Quenched free energy of a disordered gas of trimers on a chain

Rods cover three consecutive sites of an infinite chain without overlapping. A step adds a site, with weight u if a rod starts there or v if it is empty. Steps are independently of type A with v = 6 or B with v = 3, equally likely, and u = 1 throughout. Bound γ = lim ⟨ln Z⟩/N = −βf per step.

Bounds are rounded outwards (lower ones down, upper ones up), as are the least and greatest ratios below. Gaps come from the printed numbers.

The state is how many further sites are already covered, 0, 1 or 2. From the old state (row) to the new (column), the transfer matrices are A = [6 0 1; 1 0 0; 0 1 0] and B = [3 0 1; 1 0 0; 0 1 0].

By Jensen, averaging Z itself bounds γ from above: (1/2)A + (1/2)B = [9 0 2; 2 0 0; 0 2 0]/2 has the characteristic polynomial 2λ³ − 9λ² − 2 and top eigenvalue 4.5483, so γ ≤ 1.5148. Multiplying each type's matrix by some c > 0 only adds ⟨ln c⟩ to γ, but can improve this annealed bound (Morita). Annealing shifts the types' frequencies to 0.661 and 0.339, and c = (1, 2) counters that. It gives [12 0 3; 3 0 0; 0 3 0]/2, with eigenvalue 6.0910, and subtracting (1/2) ln 2 leaves γ ≤ 1.4603. Such weights on runs of 2, 3 and 4 steps give 1.4601251, 1.4601239 and 1.4601239. From below, ln Z is convex in the entries' logarithms, so each entry may be replaced by its geometric mean: [4.2426 0 1; 1 0 0; 0 1 0] has eigenvalue 4.2968, and γ ≥ 1.4578.

End the product of matrices with the column e = (4, 1, 1), which doesn't change γ. A step M after the k steps W multiplies Z by a weighted mean of the ratios of WMe's components to We's, whatever came earlier. So the mean logarithms of the least and greatest ratio bound γ.
k = 0: Ae = (25, 4, 1): 1 to 25/4; Be = (13, 4, 1): 1 to 4. So ln 1 ≤ γ ≤ (1/2) ln(25/4) + (1/2) ln 4, or 0.000 ≤ γ ≤ 1.610.
k = 1: AAe = (151, 25, 4): 4 to 25/4; ABe = (79, 13, 4): 79/25 to 4; BAe = (76, 25, 4): 4 to 25/4; BBe = (40, 13, 4): 40/13 to 4. So (1/2) ln 4 + (1/4) ln(79/25) + (1/4) ln(40/13) ≤ γ ≤ (1/2) ln(25/4) + (1/2) ln 4, or 1.261 ≤ γ ≤ 1.610.
k = 2: AAAe = (910, 151, 25): 910/151 to 25/4; AABe = (478, 79, 13): 79/25 to 13/4; ABAe = (460, 76, 25): 460/79 to 25/4; ABBe = (244, 40, 13): 40/13 to 13/4; BAAe = (457, 151, 25): 457/76 to 25/4; BABe = (241, 79, 13): 79/25 to 13/4; BBAe = (232, 76, 25): 29/5 to 25/4; BBBe = (124, 40, 13): 40/13 to 13/4. So 1.457 ≤ γ ≤ 1.506.
k = 3: AAAAe = (5485, 910, 151): 910/151 to 151/25; AAABe = (2881, 478, 79): 79/25 to 3.166; AABAe = (2785, 460, 76): 460/79 to 76/13; AABBe = (1477, 244, 40): 40/13 to 3.090; ABAAe = (2767, 457, 151): 457/76 to 151/25; ABABe = (1459, 241, 79): 79/25 to 3.172; ABBAe = (1417, 232, 76): 29/5 to 76/13; ABBBe = (757, 124, 40): 40/13 to 757/244; BAAAe = (2755, 910, 151): 910/151 to 151/25; BAABe = (1447, 478, 79): 79/25 to 3.167; BABAe = (1405, 460, 76): 460/79 to 76/13; BABBe = (745, 244, 40): 40/13 to 745/241; BBAAe = (1396, 457, 151): 457/76 to 151/25; BBABe = (736, 241, 79): 79/25 to 92/29; BBBAe = (721, 232, 76): 29/5 to 76/13; BBBBe = (385, 124, 40): 40/13 to 385/124. The unrounded ratios give 1.4573 ≤ γ ≤ 1.4621.

Gaps are relative to the plain annealed bound's excess over the last row's midpoint, 0.0547.
k | sequences | γ ≥ | γ ≤ | gap | time
3 | 16 | 1.4573 | 1.4621 | 8.8% | <0.01 s
4 | 32 | 1.45940 | 1.46018 | 1.4% | <0.01 s
5 | 64 | 1.460101 | 1.460174 | 0.13% | <0.01 s
6 | 128 | 1.460122 | 1.460136 | 0.026% | <0.01 s
7 | 256 | 1.4601229 | 1.4601242 | 0.0024% | <0.01 s
8 | 512 | 1.46012369 | 1.46012389 | 0.00037% | <0.01 s

The periodic chain AB = [18 1 6; 3 0 1; 1 0 0] grows at 1.4586 per step, below γ. Long pure stretches, with eigenvalues 6.0275 and 3.1038, give 1.4645, above γ.